Enclosing the natural occupation numbers of triplet Ga₂

Ga₂ has a bond of 2.74 Å along z. Ĥ is the Coulomb Hamiltonian of 6 electrons (56 more are frozen) in 8 orbitals: 7σg² 7σu² 8σg¹ 4πu¹ of Hartree–Fock (ROHF) in cc-pVTZ, and the 4 virtual combinations closest to the STO-3G space. Its rounded integrals define a finite-basis problem, not the continuum one. Energies are in mEh, with totals counted from E(ROHF) = −3846.545 Eh. The spin-averaged Fock levels are 7σg −498, 7σu −369, 8σg −100, 4πu −88/82, 4πg 151/160 and 8σu 301. Percentages are uncertified weights of vectors in excitations i → a of the ROHF determinant (only the largest are listed).

ψ is the lowest of 192 ³B₂u states (in D₂h), and n₁ ≥ … ≥ n₈ are the eigenvalues of its spin-summed one-electron density matrix. Given sharp floors L under its energy and β under the next level, bound them from the energies E and occupations of trial states φ: configuration interaction truncated by excitation rank. Bounds are rounded outwards. Widths are taken from the printed bounds; other table entries, intermediate steps and diagnostics use unrounded values.

As an exception, sums of occupations come from their rounded bounds. The margin (±) from Weyl's inequality is rounded up.

The second ³B₂u level (55% 7σg → 8σg), rounded down, is β = 170. A verified Cholesky factorization of Ĥ − β plus a rank-one term proves that only ψ lies below it (this step needs the whole matrix, and is not timed below). A converged Temple bound gives L ≈ −49.411. By Eckart, the angle between φ and ψ has sin²θ ≤ (E − L)/(β − L). Half of any orbital's occupation is a probability, sin²α, and no measurement separates two states by more than their angle, so α moves by at most θ. By min–max this holds for each n_k.

CISD lies 2.2025 above L, so θ ≤ arcsin √(2.2025/219.411) ≈ 0.1004. Its n₅ = 0.0345 has α = 0.1317, so ψ's lies between 2 sin²(0.1317 − θ) and 2 sin²(0.1317 + θ), in [0.001, 0.106]. Its n₂ = 1.9297 has α = 1.3822, so ψ's lies between 2 sin²(1.3822 − θ) and 2 sin²(1.3822 + θ), in [1.837, 1.985]. Weyl's inequality with the trace distance gives only n₅ = 0.0345 ± 0.201, which does not even prove it positive. The last column divides by the uncertified true n₅ = 0.0391.
φ | dimension | ms to find φ | E − L | θ ≤ | true θ (uncertified) | n₂ of φ | of ψ | n₅ of φ | of ψ | width/n₅
ROHF | 1 | <0.1 | 49.4 | 0.495 | 0.29 | 2 | [1.549, 2] | 0 | [0, 0.451] | 12
CIS | 5 | 0.2 | 43.5 | 0.462 | 0.27 | 1.9880 | [1.473, 2] | 0.0120 | [0, 0.527] | 13
CISD | 41 | 0.4 | 2.20 | 0.101 | 0.049 | 1.9297 | [1.837, 1.985] | 0.0345 | [0.001, 0.106] | 2.7
CISDT | 110 | 0.8 | 1.21 | 0.0744 | 0.034 | 1.9257 | [1.859, 1.972] | 0.0353 | [0.006, 0.085] | 2.0
CISDTQ | 175 | 2 | 0.0213 | 0.00986 | 0.0038 | 1.9209 | [1.913, 1.929] | 0.0391 | [0.033, 0.045] | 0.31
CISDTQ5 | 191 | 2 | 0.00438 | 0.00447 | 0.0017 | 1.9208 | [1.9172, 1.9243] | 0.0391 | [0.0366, 0.0417] | 0.13

With CISDTQ5's θ ≤ 0.00447:
occupation | φ's natural orbital | in φ | α | in ψ
n₁ | 100% 7σg | 1.9561 | 1.4221 | [1.9534, 1.9588]
n₂ | 100% 7σu | 1.9208 | 1.3705 | [1.9172, 1.9243]
n₃ | 100% 8σg | 1.0014 | 0.7861 | [0.992, 1.011]
n₄ | 100% 4πu | 0.9885 | 0.7796 | [0.979, 0.998]
n₅ | 100% 4πu | 0.0391 | 0.1403 | [0.0366, 0.0417]
n₆ | 100% 4πg | 0.0361 | 0.1347 | [0.0337, 0.0386]
n₇ | 100% 4πg | 0.0322 | 0.1271 | [0.0299, 0.0345]
n₈ | 100% 8σu | 0.0258 | 0.1139 | [0.0238, 0.0279]

The weak occupations, from n₅ on, add up to [0.124, 0.143], while 6 less the others gives [0.107, 0.159]. Between 0.02 and 1.98, a common rule for choosing active orbitals, lie n₁ to n₈, and provably no others. Lowering L by 0.1 would widen n₅ to [0.027, 0.053], by 1 to [0.010, 0.086] and by 10 to [0, 0.237].

Varying Ga–Ga, with new orbitals, CISDTQ5 gives:
Ga–Ga | E − L | β − L | θ ≤ | n₂ of φ | of ψ | n₅ of φ | of ψ
2.40 Å | 0.00242 | 243 | 0.00316 | 1.9175 (7σu) | [1.9149, 1.9200] | 0.0416 (4πu) | [0.0398, 0.0435]
2.74 Å | 0.00438 | 219 | 0.00447 | 1.9208 (7σu) | [1.9172, 1.9243] | 0.0391 (4πu) | [0.0366, 0.0417]
3.20 Å | 0.00894 | 193 | 0.00681 | 1.9260 (7σu) | [1.920, 1.932] | 0.0425 (4πg) | [0.0386, 0.0465]
3.70 Å | 0.0165 | 180 | 0.00958 | 1.9309 (7σu) | [1.923, 1.938] | 0.0573 (4πg) | [0.051, 0.064]
4.40 Å | 0.0295 | 175 | 0.0130 | 1.9349 (7σu) | [1.925, 1.944] | 0.0860 (4πg) | [0.075, 0.097]